Building Bazley's bound for ¹Σ⁺, ³Σ⁺ and ³Π in LiHeH⁴⁺ (line, R = 1.25 bohr)

Two electrons move in the continuum around fixed nuclei: Li, H and He lie on a line in that order, with spacing R, where R = 1.25. In atomic units Ĥ = h₁ + h₂ + 1/r₁₂, with h = −∇²/2 − 3/r_Li − 1/r_H − 2/r_He. Energies omit the nuclear repulsion, 2/1.25 + 3/1.25 + 6/2.5 = 6.4. The point group is C∞v, of whose rotations about the z axis only multiples of 45° are used to sort the states. In each of the sectors ¹Σ⁺ (totally symmetric), ³Σ⁺ and ³Π (transforming like x), the levels are E₀ ≤ E₁ ≤ …, with each multiplet counted once. Which configurations carry the lower bound on E₀?

Bounds are rounded outwards (lower ones down, upper ones up). Gaps and percentages come from the printed numbers.

The states of h below −0.81 are counted by the eigenvalues above 1 of its Birman–Schwinger kernel. Expanding that in 1950 Sturmians, with a bound on the rest, shows that eigenvalue number 32 is at most 0.975, so there are only 31: 11×σ + 6×π + 3×δ + φ. Gaussian orbitals |i⟩ approximate those, and 3×σ + 2×π more, marked °, allow for correlation. Bounds on their residuals prove h ≥ Σ eᵢ|i⟩⟨i| − 0.81(1 − P), where P projects on all 38. These are the main ones used below, with their radius about the centre of charge, their mean inverse distance from each kind of centre (which shows where they sit) and their e:

orbital | √⟨r²⟩ | ⟨1/r_Li⟩ | ⟨1/r_H⟩ | ⟨1/r_He⟩ | e
1σ | 1.14 | 2.95 | 0.85 | 0.41 | −6.135
2σ | 1.37 | 0.57 | 1.13 | 1.69 | −4.203
3σ | 1.37 | 0.85 | 1.24 | 1.16 | −3.087
1π | 1.61 | 0.78 | 0.74 | 0.49 | −2.592
4σ | 2.3 | 0.80 | 0.52 | 0.34 | −2.188
2π | 2.1 | 0.56 | 0.58 | 0.62 | −1.936
5σ | 2.6 | 0.47 | 0.57 | 0.55 | −1.799
3π | 3.2 | 0.42 | 0.43 | 0.33 | −1.380
8σ | 4.0 | 0.40 | 0.32 | 0.25 | −1.183
6π | 5.4 | 0.26 | 0.27 | 0.22 | −0.851
12σ° | 2.5 | 1.92 | 0.63 | 0.36 | −0.477
7π° | 2.4 | 1.29 | 0.65 | 0.44 | −0.472
8π° | 2.8 | 0.58 | 0.82 | 0.71 | −0.333
13σ° | 2.4 | 1.42 | 1.06 | 1.03 | −0.188

Without repulsion a configuration has its bare energy, the sum of its e. A state with an electron outside P is only known to lie above −6.135 − 0.81 = −6.945, a ceiling on every bound from these orbitals. Bazley's projection restores part of the repulsion: by Cauchy–Schwarz, 1/r₁₂ is at least the operator that is (Q r₁₂ Q)⁻¹ on a set Q of configurations and 0 elsewhere, so that replacement lowers every level. A bound is set either by an eigenvalue of the matrix inside Q or by something left outside. Q starts from the lowest configuration. Each later step adds the lowest one outside if that holds the bound down, and otherwise the one that gains most at that step. The first few give a certificate: with their bare energies D on a diagonal and a rounded matrix M ≥ Q r₁₂ Q, completing squares in D + M⁻¹ − x leaves as many negative ones as there are eigenvalues below x. That is done with the exact M⁻¹ and shown rounded, without terms under 0.0005, and rounding M and x can leave it a little below the table's row for the same configurations. The conclusions use each table's last row, and not these short certificates.

¹Σ⁺ has 14·15/2 (σ⊗σ) + 8·9/2 (π⊗π) + 3·4/2 (δ⊗δ) + 1·2/2 (φ⊗φ) = 148 configurations. From above, 256 correlated Gaussians give −10.6020, which leaves 1.6680 to recover from bare (1σ)².

added to Q | its bare energy | bound set by | E₀ ≥ | recovered
(1σ)² | −6.135 − 6.135 = −12.270 | Q's matrix | −10.930 | 80.3%
1σ 4σ | −6.135 − 2.188 = −8.323 | Q's matrix | −10.903 | 82.0%
1σ 12σ° | −6.135 − 0.477 = −6.612 | Q's matrix | −10.883 | 83.2%
1σ 8σ | −6.135 − 1.183 = −7.318 | Q's matrix | −10.866 | 84.2%
1σ 2σ | −6.135 − 4.203 = −10.338 | Q's matrix | −10.857 | 84.7%
1σ 3σ | −6.135 − 3.087 = −9.222 | Q's matrix | −10.845 | 85.4%
1σ 13σ° | −6.135 − 0.188 = −6.323 | Q's matrix | −10.837 | 85.9%
all 148 |  | Q's matrix | −10.734 | 92.1%

For the first three, with x = −10.885:

rows of M | rows of M⁻¹, to four decimals | diagonal of D + M⁻¹ − x
0.747  −0.181  −0.114 | 1.3975  0.1608  0.1297 | 0.0125
−0.181  1.819  −0.305 | 0.1608  0.5863  0.1228 | 3.1483
−0.114  −0.305  1.606 | 0.1297  0.1228  0.6552 | 4.9282

The quadratic form is about 4.928(v₃ + 0.026v₁ + 0.025v₂)² + 3.145(v₂ + 0.050v₁)² + 0.0011v₁². Outside Q nothing is below 1σ 2σ at −10.338, so E₀ ≥ −10.885, against the table's −10.883.

³Σ⁺ has 14·13/2 (σ⊗σ) + 8·7/2 (π⊗π) + 3·2/2 (δ⊗δ) = 122 configurations. From above, 256 correlated Gaussians give −9.8388, which leaves 0.4992 to recover from bare 1σ 2σ.

added to Q | its bare energy | bound set by | E₀ ≥ | recovered
1σ 2σ | −6.135 − 4.203 = −10.338 | Q's matrix | −9.879 | 91.9%
1σ 3σ | −6.135 − 3.087 = −9.222 | Q's matrix | −9.864 | 95.0%
2σ 3σ | −4.203 − 3.087 = −7.290 | Q's matrix | −9.859 | 96.0%
1σ 5σ | −6.135 − 1.799 = −7.934 | Q's matrix | −9.858 | 96.2%
2σ 4σ | −4.203 − 2.188 = −6.391 | Q's matrix | −9.856 | 96.6%
2σ 12σ° | −4.203 − 0.477 = −4.680 | Q's matrix | −9.855 | 96.8%
2σ 8σ | −4.203 − 1.183 = −5.386 | Q's matrix | −9.854 | 97.0%
all 122 |  | Q's matrix | −9.848 | 98.2%

For the first three, with x = −9.86:

rows of M | rows of M⁻¹, to four decimals | diagonal of D + M⁻¹ − x
2.179  −0.493  −0.224 | 0.4935  0.1287  0.0530 | 0.0155
−0.493  1.847  0.106 | 0.1287  0.5768  −0.0177 | 1.2148
−0.224  0.106  1.829 | 0.0530  −0.0177  0.5543 | 3.1243

The quadratic form is about 3.124(v₃ + 0.017v₁ − 0.006v₂)² + 1.215(v₂ + 0.106v₁)² + 0.0009v₁². Outside Q nothing is below 1σ 4σ at −8.323, so E₀ ≥ −9.86, against the table's −9.859.

³Π has 14·8 (σ⊗π) + 8·3 (π⊗δ) + 3·1 (δ⊗φ) = 139 configurations. From above, 256 correlated Gaussians give −8.0826, which leaves 0.6444 to recover from bare 1σ 1π.

added to Q | its bare energy | bound set by | E₀ ≥ | recovered
1σ 1π | −6.135 − 2.592 = −8.727 | Q's matrix | −8.137 | 91.6%
1σ 3π | −6.135 − 1.380 = −7.515 | Q's matrix | −8.127 | 93.1%
1π 4σ | −2.592 − 2.188 = −4.780 | Q's matrix | −8.123 | 93.7%
1σ 2π | −6.135 − 1.936 = −8.071 | Q's matrix | −8.121 | 94.0%
1σ 6π | −6.135 − 0.851 = −6.986 | Q's matrix | −8.119 | 94.4%
1σ 8π° | −6.135 − 0.333 = −6.468 | Q's matrix | −8.116 | 94.8%
1σ 7π° | −6.135 − 0.472 = −6.607 | Q's matrix | −8.113 | 95.3%
all 139 |  | Q's matrix | −8.095 | 98.1%

For the first three, with x = −8.124:

rows of M | rows of M⁻¹, to four decimals | diagonal of D + M⁻¹ − x
1.695  −0.357  −0.188 | 0.6096  0.0707  0.0426 | 0.0066
−0.357  3.054  0.041 | 0.0707  0.3357  −0.0002 | 0.9447
−0.188  0.041  2.624 | 0.0426  −0.0002  0.3842 | 3.7282

The quadratic form is about 3.728(v₃ + 0.011v₁)² + 0.945(v₂ + 0.075v₁)² + 0.0008v₁². Outside Q nothing is below 1σ 2π at −8.071, so E₀ ≥ −8.124, against the table's −8.123.

Taking out of the full Q every configuration with an orbital of one symmetry lowers the bounds by:

orbitals | ¹Σ⁺ | ³Σ⁺ | ³Π
σ | 1.536 (to bare (1σ)²) | 0.490 (to bare 1σ 2σ) | 0.632 (to bare 1σ 1π)
π | 0.033 | 0.002 | 0.632 (to bare 1σ 1π)
δ | under 0.001 | under 0.001 | 0.003
φ | under 0.001 | unused | under 0.001

The full bounds took 19 s. In the vector that attains each (uncertified), the slack comes from the projected repulsion and from replacing h by e. Those two parts reach from the unrounded bound up to that vector's own true energy, and so need not add up to the gap to the Gaussians' upper bound. That gap is also given relative to the ionization energy (the ion's ground energy, from a separate trial function, less this level's upper bound: −6.133 + 10.602 = 4.469 for ¹Σ⁺, −6.133 + 9.838 = 3.705 for ³Σ⁺, −6.133 + 8.082 = 1.949 for ³Π).

sector | leading weights | true − projected repulsion | ⟨h₁ + h₂⟩ − bare | gap
¹Σ⁺ | (1σ)² 0.963, 1σ 2σ 0.021, 1σ 4σ 0.0052 | 1.5677 − 1.4290 = 0.1387 | 0.0128 | 0.1320 (3.0%)
³Σ⁺ | 1σ 2σ 0.986, 1σ 3σ 0.013, 2σ 3σ 0.00033 | 0.4760 − 0.4728 = 0.0032 | 0.0064 | 0.0092 (0.25%)
³Π | 1σ 1π 0.932, 1σ 2π 0.054, 1σ 3π 0.0092 | 0.5865 − 0.5766 = 0.0099 | 0.0052 | 0.0124 (0.64%)